The mixture A₃B₃ in a two-dimensional trap, with Gaussian forces

Three bosons A of mass 4 and three bosons B of mass 3 move in ℝ², each with p²/2m + ½mx² (ħ = ω = 1). A pair at distance r has V = exp(−r²) for AA, V = −3 exp(−r²) for AB and V = exp(−r²) for BB. E is the ground-state energy.

Bounds, including those on the pairs' levels, are rounded outwards (lower ones down, upper ones up). The gap and percentages come from the printed numbers.

The total mass is 12 + 9 = 21. Post's identity makes H − 1 a sum of pair terms ½wp² + ½kr² + V, with k = mm′/21 and w = (m + m′)²/(21mm′). Bazley's projection certifies their levels.
pair | number | k | w | √(wk) | first order | level ≥
AA | 3 | 16/21 | 4/21 | 0.3810 | 0.3810 + 0.6667 | 0.9582
AB | 9 | 4/7 | 7/36 | 0.3333 | 0.3333 − 1.8947 | −1.9585
BB | 3 | 3/7 | 4/21 | 0.2857 | 0.2857 + 0.6000 | 0.7477
So E ≥ 1 + 3 × 0.9582 − 9 × 1.9585 + 3 × 0.7477 = −11.5088.

The internal kinetic energy of A₃ and B₃ can be reshared, since any normalized mix of pᵢ − P/N, pⱼ − P′/N′ and two species' relative momentum is conjugate to r, with P and P′ their total momenta. A share s from N bosons of total mass M gives like pairs w = 4s/M, and n unlike pairs √w = Σ√(s(N − 1)²/Mn) + √((M + M′)²/21MM′n). A gives 0.051 (was 4/7) to AA and 0.949 (was 3/7) to AB; B gives 0.945 (was 4/7) to AB and 0.055 (was 3/7) to BB (0.30 s to optimize).
pair | w, rounded down | √(wk) | first order | level ≥
AA | 0.051 × 1/3 ≥ 0.017000 | 0.1138 | 0.1138 + 0.8700 | 0.8205
AB | [√(0.949 × 1/27) + √(0.945 × 4/81) + √(7/324)]² ≥ 0.30303 | 0.4161 | 0.4161 − 1.7359 | −1.7271
BB | 0.055 × 4/9 ≥ 0.024444 | 0.1024 | 0.1024 + 0.8072 | 0.6286
Now E ≥ 1 + 3 × 0.8205 − 9 × 1.7271 + 3 × 0.6286 = −10.1966.

From above take exp(−½Σar²), with a = 0.692 for AA, 1.55 for AB and 0.331 for BB. A pair has ⟨r²⟩ = R and ⟨exp(−r²)⟩ = (1 + R)^(−1), where R is its resistance in a network of conductances a. Modes within A have stiffness 3 × 0.692 + 3 × 1.55 = 6.726 and within B have stiffness 3 × 1.55 + 3 × 0.331 = 5.643. Energies are rounded up.
pair | R | (1/2)a(1/m + 1/m′) | (1/2)kR | ⟨V⟩ | all such pairs
AA | 2/6.726 ≈ 0.2974 | 0.1730 | 0.1133 | 0.7708 | 3.1713
AB | (2/3)/6.726 + (2/3)/5.643 + 1/13.95 ≈ 0.28894 | 0.4521 | 0.0826 | −2.3274 | −16.1343
BB | 2/5.643 ≈ 0.3544 | 0.1104 | 0.0760 | 0.7384 | 2.7744
With the centre of mass, E ≤ −9.1886.

So −10.1966 ≤ E ≤ −9.1886. The gap 1.0080 is 4.0% of the trial state's Σ|⟨V⟩| = 25.5, and resharing closed 57% of Post's. Gaussians of the unrounded widths overshoot the reshared levels by totals of 0.2766 for AA, 0.0601 for AB and 0.6608 for BB, leaving 0.0105 for the trial state's extra kinetic energy and rounding. Attraction wins, as E is below the free 6. Without the trap this state has internal energy −11.499 or less, so some of the atoms bind by themselves.

Changing only AB gives:
V for AB | A's share to AB | Post | reshared | upper
3 exp(−r²) | 0.69 | 17.732 | 17.801 | 20.902
−1.5 exp(−r²) | 0.92 | −0.599 | 0.124 | 0.857
−6 exp(−r²) | 0.971 | −34.654 | −32.377 | −31.096